Which excitation classes a density-matrix bound needs: the phosphaethynolate ion (PCO⁻), (8e, 8o)

The model geometry is linear, with these bond lengths in Å: C–O 1.20; C–P 1.62. H is the Coulomb Hamiltonian of 8 electrons in the 8 natural orbitals of a ¹A₁ CASSCF/cc-pVTZ solution, with 11 inner orbitals (7 a₁, 2 b₁, 2 b₂) kept full. This finite model is defined by its integrals in double precision, and its lower bounds say nothing about the continuum.

Orbitals (C2v labels; main atomic weights):
1 (a₁): σ(C–P); C 2s 45%, P 3p 36%
2 (a₁): σ(C–O); O 2p 60%, C 2p 29%
3 (b₁), 4 (b₂): π(C–O); O 2p 81%, C 2p 12%
5 (b₁), 6 (b₂): π*(C–O, C–P); C 2p 44%, P 3p 15%, non-valence 26%
7 (a₁): σ*(C–O); C 2s 28%, C 2p 23%, O 2p 21%, non-valence 13%
8 (a₁): σ*(C–P); P 3p 44%, C 2p 18%, non-valence 12%

The determinant Φ with occupations |22220000⟩ lies at −453.5241 hartree. E is H's lowest singlet eigenvalue, in millihartree (mEh) from there, and −E will be called the correlation energy. If operators are sorted by whether each index is filled or empty in Φ, which classes tighten the lower bound?

Energy bounds are rounded outwards (lower ones down, upper ones up). The gaps and percentages that follow come from the printed numbers.

⟨H⟩ is linear in the one- and two-electron density matrices (the moments), so its minimum under conditions that every state obeys is a lower bound, here certified in interval arithmetic. The minimizing moments are called the optimum. With annihilators a, occupations n = a†a and their total N, ⟨B†B⟩ ≥ 0 for any linear combination B of monomials aa (D), a†a† (Q) or a†a (G). For aaa (T1) or a†aa (T2), the three-electron terms cancel in ⟨B†B + BB†⟩ ≥ 0. The moments are spin-invariant, and obey the sum rules ⟨X(N − 8)⟩ = ⟨XS_z⟩ = 0 for X = 1 or a†a.

Full CI (492 ¹A₁ functions) gives a state Ψ with the leading weights |22220000⟩ 0.953, |22111100⟩ 0.011, |22022000⟩ 0.0066, |22200200⟩ 0.0066, |21121010⟩ 0.0062, |21210110⟩ 0.0062 and occupations 1.991, 1.978, 1.967, 1.967, 0.033, 0.033, 0.022, 0.009. Ψ proves E ≤ −122.709 and is numerically exact, so a lower bound's gap to that is its own slack. DQG gives E ≥ −129.01 in 0.2 s, a gap of 6.301 mEh, or 5.1% of the correlation energy.

Write o for an annihilator on the filled orbitals 1, 2, 3 and 4, and v for one on the empty 5, 6, 7 and 8. The column Φ has ⟨B†B⟩, or ⟨B†B + BB†⟩, in Φ for a monomial B on distinct spin orbitals. Moments are uncertified. Barring one class of monomials from the B of DQG gives:
class | monomials | Φ | E ≥ without it | factor on the gap
oo (D) | C(8,2) = 28 | 1 | −132.98 | ×1.63
ov (D) | 8×8 = 64 | 0 | −129.39 | ×1.06
vv (D) | C(8,2) = 28 | 0 | −133.13 | ×1.65
o†o† (Q) | C(8,2) = 28 | 0 | −134.14 | ×1.81
o†v† (Q) | 8×8 = 64 | 0 | −129.76 | ×1.12
v†v† (Q) | C(8,2) = 28 | 1 | −133.89 | ×1.77
o†o (G) | 8×8 = 64 | 0 | −199.6 | ×12.2
o†v (G) | 8×8 = 64 | 0 | −743 | ×98.4
v†o (G) | 8×8 = 64 | 1 | −736 | ×97.3
v†v (G) | 8×8 = 64 | 0 | −187.7 | ×10.3

Without vv, the optimum violates D, for example on orbitals 3 [π(C–O)], 5 [π*(C–O, C–P)] and 8 [σ*(C–P)]. Take B₁ = a₃↓a₃↑, B₂ = a₅↓a₅↑ and B₃ = a₈↓a₈↑.
rounded mean of | Ψ | optimum
B₁†B₁ = n₃↑n₃↓ | 0.975 | 0.974
B₂†B₂ = n₅↑n₅↓ | 0.008 | 0.008
B₃†B₃ = n₈↑n₈↓ | 0.004 | 0.005
B₁†B₂ = a†₃↑a†₃↓a₅↓a₅↑ | −0.083 | −0.093
B₁†B₃ = a†₃↑a†₃↓a₈↓a₈↑ | −0.001 | −0.005
B₂†B₃ = a†₅↑a†₅↓a₈↓a₈↑ | 0.000 | −0.007
For B = B₁ + 7B₂ + 5B₃, the last column gives ⟨B†B⟩ = 0.974 + 49×0.008 + 25×0.005 − 14×0.093 − 10×0.005 − 70×0.007 = −0.351, against 0.295 in Ψ.

Without o†o†, the optimum violates Q, for example on orbitals 3 [π(C–O)] and 5 [π*(C–O, C–P)]. Take B₁ = a†₅↑a†₅↓ and B₂ = a†₃↑a†₃↓.
rounded mean of | Ψ | optimum
B₁†B₁ = (1−n₅↑)(1−n₅↓) = 1 − n₅↑ − n₅↓ + n₅↑n₅↓ | 0.9746 | 0.9753
B₂†B₂ = (1−n₃↑)(1−n₃↓) = 1 − n₃↑ − n₃↓ + n₃↑n₃↓ | 0.0075 | 0.0053
B₁†B₂ = a₅↓a₅↑a†₃↑a†₃↓ = a†₃↑a†₃↓a₅↓a₅↑ | −0.0829 | −0.0921
In the last column the cross term's size exceeds the Cauchy–Schwarz limit √(0.9753×0.0053) = 0.0719. For B = B₁ + 8B₂, ⟨B†B⟩ = 0.9753 + 64×0.0053 − 16×0.0921 = −0.1591, against 0.1282 in Ψ.

Without o†v, the optimum violates G, for example on orbitals 2 [σ(C–O)], 3 [π(C–O)], 5 [π*(C–O, C–P)] and 7 [σ*(C–O)]. Take B₁ = a†₇↓a₂↓, B₂ = a†₃↓a₅↓ and B₃ = a†₂↑a₇↑.
rounded mean of | Ψ | optimum
B₁†B₁ = n₂↓(1−n₇↓) = n₂↓ − n₂↓n₇↓ | 0.988 | 0.900
B₂†B₂ = (1−n₃↓)n₅↓ = n₅↓ − n₃↓n₅↓ | 0.016 | 0.099
B₃†B₃ = (1−n₂↑)n₇↑ = n₇↑ − n₂↑n₇↑ | 0.010 | 0.098
B₁†B₂ = a†₂↓a₇↓a†₃↓a₅↓ = −a†₂↓a†₃↓a₇↓a₅↓ | 0.033 | 0.293
B₁†B₃ = a†₂↓a₇↓a†₂↑a₇↑ = a†₂↑a†₂↓a₇↓a₇↑ | −0.058 | −0.294
B₂†B₃ = a†₅↓a₃↓a†₂↑a₇↑ = −a†₂↑a†₅↓a₇↑a₃↓ | −0.008 | 0.001
For B = B₁ − 2B₂ + 2B₃, the last column gives ⟨B†B⟩ = 0.900 + 4×0.099 + 4×0.098 − 4×0.293 − 4×0.294 − 8×0.001 = −0.668, against 0.792 in Ψ.

Now add one three-index class to DQG. An eigenvalue is the least value of a condition's mean square over B with coefficients of norm 1, here at the DQG optimum (– if above −10⁻⁵).
class | monomials | Φ | eigenvalue | E ≥ | gap closed
ooo (T1) | C(8,3) = 56 | 1 | – | −129.01 | 0%
oov (T1) | C(8,2)×8 = 224 | 0 | −0.0031 | −127.26 | 28%
ovv (T1) | 8×C(8,2) = 224 | 0 | −0.0027 | −127.54 | 23%
vvv (T1) | C(8,3) = 56 | 1 | – | −129.01 | 0%
o†oo (T2) | 8×C(8,2) = 224 | 0 | −0.0011 | −128.83 | 2.9%
o†ov (T2) | 8×8×8 = 512 | 0 | −0.0023 | −127.30 | 27%
o†vv (T2) | 8×C(8,2) = 224 | 1 | – | −129.01 | 0%
v†oo (T2) | 8×C(8,2) = 224 | 1 | – | −129.01 | 0%
v†ov (T2) | 8×8×8 = 512 | 0 | −0.0018 | −127.77 | 20%
v†vv (T2) | 8×C(8,2) = 224 | 0 | −0.00065 | −128.99 | 0.3%

Within oov, the DQG optimum violates T1, for example on orbitals 3 [π(C–O)] and 5 [π*(C–O, C–P)]. For B = a₅↑a₃↓a₃↑ (braces are anticommutators), {B†, B} = n₃↑n₃↓n₅↑ + (1−n₃↑)(1−n₃↓)(1−n₅↑) = 1 − n₃↑ − n₃↓ − n₅↑ + n₃↑n₃↓ + n₃↑n₅↑ + n₃↓n₅↑ has the mean 0.0005 in Ψ, but −0.0008 in that optimum. Alone, this inequality gains next to nothing.

Two classes in the same B also bring their cross terms. The best six of the 21 pairs within T1 or T2:
pair | their separate shares | E ≥ | gap closed
o†ov with v†vv | 27% and 0.3% | −126.30 | 43%
o†oo with v†ov | 2.9% and 20% | −126.33 | 43%
oov with ovv | 28% and 23% | −126.34 | 42%
o†ov with v†ov | 27% and 20% | −126.53 | 39%
oov with vvv | 28% and 0% | −126.63 | 38%
o†ov with v†oo | 27% and 0% | −126.73 | 36%

Across o†ov and v†vv, the DQG optimum violates T2, for example on orbitals 1 [σ(C–P)], 2 [σ(C–O)], 7 [σ*(C–O)] and 8 [σ*(C–P)]. Take B₁ = a†₂↓a₈↑a₂↑, B₂ = a†₇↓a₈↑a₇↑ and B₃ = a†₂↓a₈↑a₁↑.
rounded mean of | Ψ | DQG
{B₁†, B₁} = n₂↑(1−n₂↓)n₈↑ + (1−n₂↑)n₂↓(1−n₈↑) = n₂↓ − n₂↑n₂↓ + n₂↑n₈↑ − n₂↓n₈↑ | 0.0073 | 0.0076
{B₂†, B₂} = n₇↑(1−n₇↓)n₈↑ + (1−n₇↑)n₇↓(1−n₈↑) | 0.0069 | 0.0062
{B₃†, B₃} = n₁↑(1−n₂↓)n₈↑ + (1−n₁↑)n₂↓(1−n₈↑) | 0.0006 | 0.0003
{B₁†, B₂} = [n₈↑ + (1−n₈↑)]a†₂↑a†₇↓a₇↑a₂↓ = a†₂↑a†₇↓a₇↑a₂↓ | −0.0061 | −0.0062
{B₁†, B₃} = [(1−n₂↓)n₈↑ − n₂↓(1−n₈↑)]a†₂↑a₁↑ = −(n₂↓ − n₈↑)a†₂↑a₁↑ | −0.0011 | −0.0020
{B₂†, B₃} = [n₈↑ + (1−n₈↑)]a†₂↓a†₇↑a₇↓a₁↑ = a†₂↓a†₇↑a₇↓a₁↑ | 0.0005 | 0.0002
For B = B₁ + B₂ + B₃, the last column gives ⟨B†B + BB†⟩ = 0.0076 + 0.0062 + 0.0003 − 2×0.0062 − 2×0.0020 + 2×0.0002 = −0.0019, against 0.0014 in Ψ. Alone, this 3×3 block gives E ≥ −128.91, closing 1.6% of the gap.

Across o†oo and v†ov, the DQG optimum violates T2, for example on orbitals 3, 4 [π(C–O)] and 5, 6 [π*(C–O, C–P)]. Take B₁ = a†₃↓a₄↓a₄↑ and B₂ = a†₅↑a₆↑a₄↑.
rounded mean of | Ψ | DQG
{B₁†, B₁} = (1−n₃↓)n₄↑n₄↓ + n₃↓(1−n₄↑)(1−n₄↓) = n₃↓ − n₃↓n₄↑ − n₃↓n₄↓ + n₄↑n₄↓ | 0.0174 | 0.0194
{B₂†, B₂} = n₄↑(1−n₅↑)n₆↑ + (1−n₄↑)n₅↑(1−n₆↑) | 0.0010 | −0.0001
{B₁†, B₂} = [n₄↑ + (1−n₄↑)]a†₄↓a†₅↑a₆↑a₃↓ = a†₄↓a†₅↑a₆↑a₃↓ | 0.0026 | 0.0034
The last column's −0.0001 for B₂ is already impossible, and the cross term makes it worse. For B = B₁ − 4B₂, ⟨B†B + BB†⟩ = 0.0194 − 16×0.0001 − 8×0.0034 = −0.0094, against 0.0126 in Ψ. Alone, this 2×2 block gives E ≥ −128.98, closing 0.5% of the gap.

From the best pair, classes are added according to the eigenvalue that they expose at the last optimum.
added | eigenvalue | spin-adapted operators | E ≥ | gap over −E | DQG gap closed | seconds
o†ov, v†vv | −0.0029 | 280 | −126.30 | 2.9% | 43% | 0.4
v†oo | −0.0015 | 368 | −124.663 | 1.6% | 69% | 0.5
v†ov | −0.00042 | 560 | −123.831 | 0.91% | 82% | 1.0
o†oo | −0.00032 | 648 | −123.342 | 0.52% | 90% | 1.5
o†vv | −0.00005 | 736 | −123.147 | 0.36% | 93% | 1.8
ooo, oov, ovv, vvv | not calculated | 960 | −123.146 | 0.36% | 93% | 2.2

With 29% of the operators, o†ov and v†vv bring 46% of what all of T1 and T2 bring.